LiB⁷⁺ at a bond length of 0.5: a moment bootstrap for the energy, and which identities to add

An electron moves around two fixed nuclei on the z axis: A, of charge 5, at z = −0.25, and B, of charge 3, at z = 0.25. The boron nucleus is A, not B. The electron's distances are a from A and b from B. E is the ground-state energy. In atomic units, without the constant Coulomb energy between A and B,
  H = −∇²/2 + V, with V = −5/a − 3/b.
A large variational calculation gives E ≈ −18.9173 (computed), and the continuum starts at 0. The task is to prove a lower bound without a basis set.

Use the prolate spheroidal coordinates λ = 2(a + b) and μ = 2(a − b), and let p = λ² − μ², so that λ ≥ 1, −1 ≤ μ ≤ 1 and V = 8μ/p − 32λ/p. The lowest state is unique and has no nodes, so it is a function of λ and μ. With Δ = ∇²,
  |∇λ|² = 16(λ² − 1)/p, |∇μ|² = 16(1 − μ²)/p, ∇λ·∇μ = 0, Δλ = 32λ/p, Δμ = −32μ/p.

Let ψ be the lowest state, ⟨X⟩ the mean of X with weight |ψ|², and g = ∇ ln ψ. For any function f, ⟨f(H − E)⟩ = 0, which after integrating by parts reads
  ⟨f|g|²/2 + f(V − E) − Δf/4⟩ = 0.
For any vector field Y, integrating by parts gives
  ⟨Y·g + div Y/2⟩ = 0,
where div(h∇v) = ∇h·∇v + hΔv. Here Y and ∇f must stay bounded near the charges, have no jumps, and grow at most like a power, so that no boundary term is left. The bootstrap keeps a few of these identities, forgets that they come from a wave function, and allows any probability distribution of the configuration and of g that satisfies them. The bound is the lowest energy of any allowed distribution. An identity that this distribution already satisfies can't improve it alone. One that it violates may not either, if other distributions tie with it. To prove a bound, add the identities with multipliers, so that f and Y become sums. Completing the square in g gives
  ⟨f(V − E) − Δf/4 + div Y/2 − |Y|²/(2f)⟩ ≤ 0, provided that f ≥ 0.
So if the function in these brackets is nowhere negative with E₀ in place of E, then (E − E₀)⟨f⟩ ≥ 0, and E ≥ E₀. “Proved” means that this was verified rigorously for all configurations by Bernstein subdivision. Proved bounds are rounded down, and the gaps and their percentages come from the bounds and E as printed. Limits are for ε → 0⁺, and a vanishing probability can still add to a mean that is large there. The distributions are rounded, so they meet even the kept identities only to within about 3% of their terms.

Each round scans a list of 18 simple identities for single additions, taking each f with its matching Y. It also looks for groups, by adding all the identities up to some degree and, if they gain, dropping the least useful in turn. It sets aside additions that gain too little, are numerically doubtful, or would bring more than 6 new identities or 17 in all. Of the rest it keeps the one with the largest estimate of ln(old gap/new gap)/(n + 1), even if another has a better bound. Here n is the number of identities added, and the gap is to the computed E. Any other additions shown are picked afterwards, and only if their bounds are worse and don't nearly tie. The tests on the distributions also come afterwards, and play no part in the choice.

Start with (1) and (2):
  (1) f = 1: ⟨|g|²⟩/2 + 8⟨μ/p⟩ − 32⟨λ/p⟩ − E = 0.
  (2) Y = ∇λ: ⟨∇λ·g⟩ + 16⟨λ/p⟩ = 0.
With f = 1 and Y = 2.5∇λ, E ≥ −50 is proved, which leaves a gap of 31 to the computed E.
The allowed distribution with the lowest energy is about this one (computed), which no wave function has:
  probability 1 at λ = 1/ε + 1, μ = 0 (far away, in the midplane), with g = −2.5∇λ
  probability 5ε at λ = 1, μ = ε − 1 (at A), with g = −2.5∇λ

Round 1. Some of the candidate identities, tested on this distribution with E = −50:
  (3) f = μ: ⟨μ|g|²⟩/2 + 8⟨μ/p⟩ − 32⟨λμ/p⟩ + 8⟨μ²/p⟩ − E⟨μ⟩ = 0.
    Here the left side is 0 − 20.0 + 80.0 + 20.0 + 0 ≈ 80.0.
  (4) Y = μ∇λ: ⟨μ∇λ·g⟩ + 16⟨λμ/p⟩ = 0.
    Here the left side is 0 − 40.0 ≈ −40.0.
  (5) Y = ∇μ: ⟨∇μ·g⟩ − 16⟨μ/p⟩ = 0.
    Here the left side is 0 + 40.0 ≈ 40.0.
  (6) Y = μ∇μ: ⟨μ∇μ·g⟩ + 8⟨1/p⟩ − 24⟨μ²/p⟩ = 0.
    Here the left side is 0 + 20.0 − 60.0 ≈ −40.0.
Adding identities to those kept so far would give (computed):
  (3) and (4): E ≥ −43
  (5): E ≥ −32
  (6): E ≥ −22
Keep (6). With f = 1 and Y = 1.57∇λ − 1.1μ∇μ, E ≥ −22.2 is proved, which leaves a gap of 3.3.
The allowed distribution with the lowest energy is about this one (computed), which no wave function has:
  probability 1 at λ = 1.37, μ = −0.72 (0.16 from A), with g = −1.57∇λ − 0.792∇μ

Round 2. Some of the candidate identities, tested on this distribution with E = −22.2:
  (5) as above.
    Here the left side is −4.49 + 8.48 ≈ 3.99.
  (4) as above.
    Here the left side is 11.7 − 11.6 ≈ 0.1.
Adding identities to those kept so far would give (computed):
  (5): E ≥ −20.1
  (4): no gain (meaning under about 1% of what is left to gain)
Keep (5). With f = 1 and Y = 1.46∇λ + (0.56 − 0.64μ)∇μ, E ≥ −20.1 is proved, which leaves a gap of 1.2.
The allowed distribution with the lowest energy is about this one (computed), which no wave function has:
  probability 0.908 at λ = 1.4, μ = −0.69 (0.18 from A), with g = −1.46∇λ − ∇μ
  probability 0.092 at λ = 1.4, μ = 1 (on the axis, 0.10 from B), with g = −1.46∇λ + 0.08∇μ

Round 3. Some of the candidate identities, tested on this distribution with E = −20.1:
  (4) as above.
    Here the left side is 7.32 − 7.31 ≈ 0.01.
  (7) f = λμ: ⟨λμ|g|²⟩/2 + 8⟨λμ²/p⟩ − 32⟨λ²μ/p⟩ − E⟨λμ⟩ = 0.
    Here the left side is −10.0 + 4.3 + 20.5 − 15.0 ≈ −0.2.
  (8) Y = λμ∇λ: ⟨λμ∇λ·g⟩ + 24⟨λ²μ/p⟩ − 8⟨μ/p⟩ = 0.
    Here the left side is 10.2 − 15.4 + 2.6 ≈ −2.6.
  (9) Y = μ²∇μ: ⟨μ²∇μ·g⟩ + 16⟨μ/p⟩ − 32⟨μ³/p⟩ = 0.
    Here the left side is −2.44 − 5.22 + 3.37 ≈ −4.29.
  (10) f = λ: ⟨λ|g|²⟩/2 − 8⟨λ/p⟩ − 32⟨λ²/p⟩ + 8⟨λμ/p⟩ − E⟨λ⟩ = 0.
    Here the left side is 19.8 − 7.9 − 44.4 − 3.7 + 28.1 ≈ −8.1.
  (11) Y = λ∇λ: ⟨λ∇λ·g⟩ + 24⟨λ²/p⟩ − 8⟨1/p⟩ = 0.
    Here the left side is −22.2 + 33.3 − 5.7 ≈ 5.4.
  (3) as above.
    Here the left side is −7.1 − 2.6 + 14.6 + 3.1 − 10.7 ≈ −2.7.
Adding identities to those kept so far would give (computed):
  (4): no gain
  (7) and (8): no gain
  (9): E ≥ −19.26
  (10) and (11): E ≥ −20.00
  (3) and (4): E ≥ −19.47
Keep (9). With f = 1 and Y = 1.41∇λ + (0.69 − 0.6542μ − 0.22μ²)∇μ, E ≥ −19.27 is proved, which leaves a gap of 0.35.
The allowed distribution with the lowest energy is about this one (computed), which no wave function has:
  probability 0.7 at λ = 1.42, μ = −0.47 (0.24 from A), with g = −1.41∇λ − 0.949∇μ
  probability 0.17 at λ = 1.41, μ = −1 (on the axis, 0.10 from A), with g = −1.41∇λ − 1.12∇μ
  probability 0.13 at λ = 1.42, μ = 0.72 (0.18 from B), with g = −1.41∇λ − 0.1∇μ

Round 4. Some of the candidate identities, tested on this distribution with E = −19.27:
  (10) as above.
    Here the left side is 17.9 − 7.4 − 41.7 − 3.3 + 27.3 ≈ −7.2.
  (11) as above.
    Here the left side is −20.9 + 31.3 − 5.2 ≈ 5.2.
  (12) f = λ²: ⟨λ²|g|²⟩/2 + 8⟨1/p⟩ − 24⟨λ²/p⟩ − 32⟨λ³/p⟩ + 8⟨λ²μ/p⟩ − E⟨λ²⟩ = 0.
    Here the left side is 25.3 + 5.2 − 31.3 − 59.1 − 4.7 + 38.8 ≈ −25.8.
  (4) as above.
    Here the left side is 6.60 − 6.62 ≈ −0.02.
Adding identities to those kept so far would give (computed):
  (10) and (11): E ≥ −19.25
  (11) and (12): E ≥ −19.04
  (4): no gain
Keep (11) and (12). Leaving one of them out would give, for example (computed):
  (12) alone: no gain
With f = 1 + 0.006λ² and Y = (1.33 + 0.076λ)∇λ + (0.695 − 0.6446μ − 0.21μ²)∇μ, E ≥ −19.04 is proved, which leaves a gap of 0.12.
The allowed distribution with the lowest energy is about this one (computed), which no wave function has:
  probability 0.535 at λ = 1.25, μ = −0.47 (0.20 from A), with g = −1.41∇λ − 0.943∇μ
  probability 0.2 at λ = 1.5, μ = −1 (on the axis, 0.13 from A), with g = −1.42∇λ − 1.11∇μ
  probability 0.17 at λ = 2.94, μ = −1 (on the axis, 0.49 from A), with g = −1.48∇λ − 1.07∇μ
  probability 0.095 at λ = 1.26, μ = 0.73 (0.13 from B), with g = −1.41∇λ − 0.11∇μ

Round 5. Some of the candidate identities, tested on this distribution with E = −19.04:
  (13) Y = μ²∇λ: ⟨μ²∇λ·g⟩ + 16⟨λμ²/p⟩ = 0.
    Here the left side is −10.3 + 7.6 ≈ −2.7.
  (10) as above.
    Here the left side is 21.9 − 7.3 − 42.2 − 3.7 + 30.2 ≈ −1.1.
  (3) as above.
    Here the left side is −8.3 − 2.4 + 14.6 + 2.5 − 10.5 ≈ −4.1.
  (4) as above.
    Here the left side is 10.1 − 7.3 ≈ 2.8.
Adding identities to those kept so far would give (computed):
  (13): E ≥ −19.003
  (10): E ≥ −19.004
  (3) and (4): E ≥ −19.023
  (4): E ≥ −19.027
Keep (13). With f = 1 + 0.011λ² and Y = (1.314 + 0.108λ − 0.018μ²)∇λ + (0.702 − 0.6575μ − 0.22μ²)∇μ, E ≥ −19.006 is proved, which leaves a gap of 0.089.
The allowed distribution with the lowest energy is about this one (computed), which no wave function has:
  probability 0.486 at λ = 1.25, μ = −0.47 (0.20 from A), with g = −1.42∇λ − 0.946∇μ
  probability 0.24 at λ = 2.45, μ = −0.43 (0.51 from A), with g = −1.48∇λ − 0.886∇μ
  probability 0.13 at λ = 1.34, μ = −1 (on the axis, 0.085 from A), with g = −1.41∇λ − 1.12∇μ
  probability 0.072 at λ = 2.34, μ = −1 (on the axis, 0.34 from A), with g = −1.46∇λ − 1.07∇μ
  probability 0.072 at λ = 1.15, μ = 0.73 (0.11 from B), with g = −1.41∇λ − 0.1∇μ

Round 6. Some of the candidate identities, tested on this distribution with E = −19.006:
  (10) as above.
    Here the left side is 22.2 − 7.3 − 42.1 − 3.5 + 30.8 ≈ 0.1.
  (14) f = μ²: ⟨μ²|g|²⟩/2 − 8⟨1/p⟩ + 24⟨μ²/p⟩ − 32⟨λμ²/p⟩ + 8⟨μ³/p⟩ − E⟨μ²⟩ = 0.
    Here the left side is 5.4 − 5.4 + 7.6 − 13.8 − 1.5 + 7.5 ≈ −0.2.
  (15) Y = μ³∇μ: ⟨μ³∇μ·g⟩ + 24⟨μ²/p⟩ − 40⟨μ⁴/p⟩ = 0.
    Here the left side is 0.45 + 7.58 − 8.98 ≈ −0.95.
  (4) as above.
    Here the left side is 8.41 − 6.98 ≈ 1.43.
  (16) Y = λ∇μ: ⟨λ∇μ·g⟩ − 16⟨λμ/p⟩ = 0.
    Here the left side is −6.59 + 6.98 ≈ 0.39.
Adding identities to those kept so far would give (computed):
  (10), (14) and (15): E ≥ −18.965
  (4): E ≥ −18.999
  (16): E ≥ −18.998
Keep (10), (14) and (15). Leaving one of them out would give, for example (computed):
  (10) and (14) alone: E ≥ −18.999
  (10) and (15) alone: E ≥ −18.989
With f = 1 − 0.04λ + 0.013λ² + 0.14μ² and Y = (1.2777 + 0.062λ + 0.198μ²)∇λ + (0.6733 − 0.4907μ − 0.142μ² − 0.08μ³)∇μ, E ≥ −18.967 is proved, which leaves a gap of 0.050.
One more round was tried, but did not end in a better proved bound.

With 11 identities, the gap is 0.16% of the first one, and 0.26% of the binding energy.